Relaxation rate of a kinetically constrained spin chain

In equilibrium the sites of an infinite chain independently hold 0 or 1, with probabilities 1/2 and 1/2. Site i is redrawn at rate 1 in the surroundings 0·00, 0·11, 1·01, 1·10 and at rate 2 in the surroundings 0·01, 1·00, 1·11 (the dot is site i), and is frozen otherwise. Bound the generator's gap Δ.

All bounds are rounded outwards (lower ones down, upper ones up). The percentage width comes from the printed bounds, as does the percentage after “at least”, which is rounded down.

Minus the generator is H = Σhᵢ, where hᵢ = g(1 − average over site i), and the rate g depends on the context, which is written with a dot for that site. A site with 11 on its right is always mobile, so that string can spread to free any site, and only constants are invariant.

On 2 free sites (in parentheses) between fixed ones, the nonzero blocks of H are
0(00,01,10,11)00 (and 3 more with this spectrum): [[2,−1,−1,0], [−1,1,0,0], [−1,0,3,−2], [0,0,−2,2]]/2, characteristic polynomial x(4x³ − 16x² + 17x − 4), eigenvalues 0, 0.329, 1.26, 2.41
0(00,01,10,11)11 (and 3 more with this spectrum): [[3,−1,−2,0], [−1,2,0,−1], [−2,0,4,−2], [0,−1,−2,3]]/2, characteristic polynomial x(2x − 3)(2x² − 9x + 8), eigenvalues 0, (9 − √17)/4, 3/2, (9 + √17)/4

On 3 free sites, the slowest blocks of H are
0(000,001,010,011,100,101,110,111)10: [[3,0,−2,0,−1,0,0,0], [0,3,0,−1,0,−2,0,0], [−2,0,3,−1,0,0,0,0], [0,−1,−1,3,0,0,0,−1], [−1,0,0,0,2,0,−1,0], [0,−2,0,0,0,4,0,−2], [0,0,0,0,−1,0,2,−1], [0,0,0,−1,0,−2,−1,4]]/2, characteristic polynomial x(64x⁷ − 768x⁶ + 3712x⁵ − 9296x⁴ + 12880x³ − 9704x² + 3593x − 496), eigenvalues 0, 0.333, 0.584, 1.33, 1.66, …
1(000,001,010,011,100,101,110,111)10: [[4,0,−2,0,−2,0,0,0], [0,2,0,−1,0,−1,0,0], [−2,0,4,−1,0,0,−1,0], [0,−1,−1,4,0,0,0,−2], [−2,0,0,0,3,0,−1,0], [0,−1,0,0,0,3,0,−2], [0,0,−1,0,−1,0,3,−1], [0,0,0,−2,0,−2,−1,5]]/2, characteristic polynomial x(2x − 3)(32x⁶ − 400x⁵ + 1944x⁴ − 4644x³ + 5650x² − 3197x + 592), eigenvalues 0, 0.340, 1.23, 3/2, 1.66, …

A short certificate, checked exactly, is M = 0.36{h₁,h₂} + 0.64{h₂,h₃} + {h₁,h₃} + ΣᵢΣ_P aᵢ(P) g(P) Pᵢ ≥ 0, where h = Σg(P) P, with one projector P for each context:
context | g | a₁, a₂, a₃ | g − Σa
0·00 | 1 | 0.2, 0.42, −0.06 | 0.44
0·01 | 2 | 0.95, 0.45, 0.16 | 0.44
0·11 | 1 | 0.7, 0.23, −0.37 | 0.44
1·00 | 2 | 0.65, 0.55, 0.36 | 0.44
1·01 | 1 | 0.05, 0.57, −0.06 | 0.44
1·10 | 1 | −0.73, 0.42, 0.87 | 0.44
1·11 | 2 | 0.55, 0.38, 0.63 | 0.44
The anticommutators have total weight 1 at each distance up to 2, as in H², and farther terms commute and have products ≥ 0. So the translates of M add up to at most H² − 0.44H, and Δ ≥ 0.44.

Upper bounds. A test function Σₓe^(ikx)uₓ gives Δ ≤ f/S, its Dirichlet form over its variance, per site. Below, [w] is 1 where the string w occurs and 0 elsewhere. For u = [01] at k = π, f sums probability × rate × |change|² over one direction of each move that contributes: 0(1→0)00 1/16 × 1/2 × 1; 0(1→0)01 1/16 × 1 × 1; 0(1→0)11 1/16 × 1/2 × 4; 1(1→0)10 1/16 × 1/2 × 1; 1(1→0)11 1/16 × 1 × 1. S is the Fourier sum of the covariances at all distances. The best few distinct bounds from each length of string, with k the best multiple of π/2 or π/3 for each u:
u | mean | covariance at distance 0, 1, … | k | S | f | Δ ≤
[0] | 1/2 | 1/4 | 0 | 1/4 | 5/16 | 5/4
[00] | 1/4 | 3/16, 1/16 | 0 | 5/16 | 1/2 | 8/5
[01] | 1/4 | 3/16, −1/16 | π | 5/16 | 5/16 | 1
[001] | 1/8 | 7/64, −1/64, −1/64 | π | 7/64 | 5/32 | 10/7
[010] | 1/8 | 7/64, −1/64, 1/64 | π | 11/64 | 1/4 | 16/11
[0100] | 1/16 | 15/256, −1/256, −1/256, 1/256 | 2π/3 | 19/256 | 17/128 | 34/19
[01001] | 1/32 | 31/1024, −1/1024, −1/1024, 3/1024, … | 2π/3 | 5/128 | 17/256 | 17/10
[001001] | 1/64 | 63/4096, −1/4096, −1/4096, 7/4096, … | 2π/3 | 81/4096 | 89/2048 | 178/81
Optimizing u on 2, 3, 7, 9 sites (2, 4, 64, 256 parameters, 0.4 s) gives Δ ≤ 1, 0.862, 0.82331, 0.82329 at k = π.

Lower bounds. Let εₘ be the least nonzero level of m consecutive terms with the worst fixed boundary. Terms more than 2 apart commute, so their products are ≥ 0, and ‖h‖ ≤ 2. Squaring the block and adding its translates, as Knabe did, then gives Δ ≥ (mεₘ − 2² × 2)/(m − 2), which no length below makes positive. More flexibly, a semidefinite program makes Σᵢⱼhᵢhⱼ/(m − |i − j|) − γΣhᵢ/m + Y⊗1 − 1⊗Y ≥ 0 on the block, where Y acts on the excited states of m − 1 terms, within each class of strings that they connect. Over all translates Y cancels and only distant products are missing, so H² ≥ γH and Δ ≥ γ.
m | largest matrix | εₘ ≥ | that boundary | unknowns in Y | γ | seconds
3 | 8 | 0.3334 | 0…10 | 48 | 0.708 | 0.05
4 | 16 | 0.3379 | 0…10 | 224 | 0.802 | 0.07
5 | 32 | 0.3380 | 0…10 | 960 | 0.8217 | 0.4
6 | 64 | 0.3380 | 0…10 | 3968 | 0.82306 | 14
7 | 128 | 0.3380 | 0…10 | – | not run | 0.09
8 | 256 | 0.3380 | 0…10 | – | not run | 0.4

What mattered at m = 5. Each version of that inequality is limited by a worst block state (uncertified), whose products at distance 0, 1, … add up to about the best γ, in units of its energy. With Y = 0 it has ≈0, <1, 1, 40, 59% of its energy on successive terms, whereas Y forces equal shares.
version | % of its energy in the leading contexts | products by distance | γ
Y = 0 | 1·10: 59, 1·01: 11, 0·11: 11, 1·11: 10, the rest: 9 | 1.188, −1.059, −0.002, 0.0001, ≈0 | 0.127
no products beyond distance 2 | 0·11: 32, 0·00: 28, 1·11: 14, 1·10: 14, the rest: 12 | 1.217, −0.297, −0.174 | 0.746
full | 0·11: 36, 0·00: 25, 1·10: 14, 1·11: 14, the rest: 11 | 1.209, −0.271, −0.163, 0.037, 0.010 | 0.8217

So 0.82306 ≤ Δ ≤ 0.82329, a width of 0.028% of the upper bound. The level ε₈ ≤ 0.3381, with ≈0, ≈0, ≈0, ≈0, <1, 1, 38, 61% of its energy on successive terms, lies at least 58% below Δ: the ends put it inside the bulk gap.